An electron in a fourfold-symmetric island with 9 facets

In nm, the crystal is cut out by z ≥ 0, x + y + z ≤ 5 and x + y + 3z ≤ 12, with their images under x → −x, y → −y and x ↔ y. Bound the lowest eigenvalue λ of the continuum −∇² with hard walls, and the confinement energy 38.1λ/m meV for an effective mass of m = 0.25 electron masses.

Bounds are rounded outwards (lower ones down, upper ones up). Gaps, percentages and energies in meV come from the printed bounds.

facet | copies | corners | area | distance from (0, 0, 2) | copies×area/distance
z = 0 | 1 | (0, −5, 0), (5, 0, 0), (0, 5, 0), (−5, 0, 0) | 50 | 2 | 25
x + y + z = 5 | 4 | (5, 0, 0), (0, 5, 0), (0, 3/2, 7/2), (3/2, 0, 7/2) | 91√3/8 | √3 | 91/2
x + y + 3z = 12 | 4 | (0, 0, 4), (3/2, 0, 7/2), (0, 3/2, 7/2) | 3√11/8 | 6√11/11 | 11/4

The volume is 100/3 + 91/2 + 3 = 491/6, and a ball of that volume has a lower level (Faber–Krahn), so λ ≥ 1.360. A trial state that is constant on scaled copies of the surface gives λ ≤ π²Σ(area/distance)/(3×volume) ≈ π²×73.250/(3×81.833), at most 2.945.

The section at height z has the area S = 50 − 20z + 2z² for 0 ≤ z ≤ 7/2 and 288 − 144z + 18z² for 7/2 ≤ z ≤ 4. By Faber–Krahn in the plane it costs at least V = (2.4048255…)²π/S, so the lowest level of −f″ + Vf is a lower bound. With each slab's least V, integrate −f″ + Vf = 1.59f downwards from f(4) = 0:

down to z | largest S | V ≥ | −f′/f
3.75 | 1.125 | 16.1 | 5.14
3.5 | 4.500 | 4.03 | 2.57
3.25 | 6.125 | 2.96 | 1.79
3 | 8.000 | 2.27 | 1.36
2.75 | 10.13 | 1.79 | 1.05
2.5 | 12.50 | 1.45 | 0.804
2.25 | 15.13 | 1.20 | 0.587
2 | 18.00 | 1.00 | 0.381
1.75 | 21.125 | 0.860 | 0.179
1.5 | 24.50 | 0.741 | −0.036
1.25 | 28.13 | 0.645 | −0.279
1 | 32.00 | 0.567 | −0.582
0.75 | 36.13 | 0.502 | −1.01
0.5 | 40.50 | 0.448 | −1.76
0.25 | 45.13 | 0.402 | −3.76
0 | 50.00 | 0.363 | −117

With no node, λ ≥ 1.59. Among states even under x → −x and y → −y, Liu's Crouzeix–Raviart bound (8698 faces) puts the first two levels above 1.72 and 3.4. Given the second, Lehmann–Goerisch turns each Ritz upper bound into a lower one, here with polynomials on 34 tetrahedra:

degree | functions | lower | upper | gap/upper | time
2 | 38 | 1.83 | 1.98 | 7.6% | 9 ms
3 | 136 | 1.9091 | 1.9144 | 0.28% | 20 ms
4 | 332 | 1.91177 | 1.91239 | 0.032% | 30 ms
6 | 1154 | 1.912104 | 1.912200 | 0.0050% | 0.1 s

With 1.912104 ≤ λ ≤ 1.912200, the energy is 291.404 to 291.420 meV, of which Faber–Krahn proves 71% and the slices 83%. The lowest level that is odd under x → −x lies in [3.3330, 3.3360], by the same method, so it is 216.52 to 217.01 meV higher.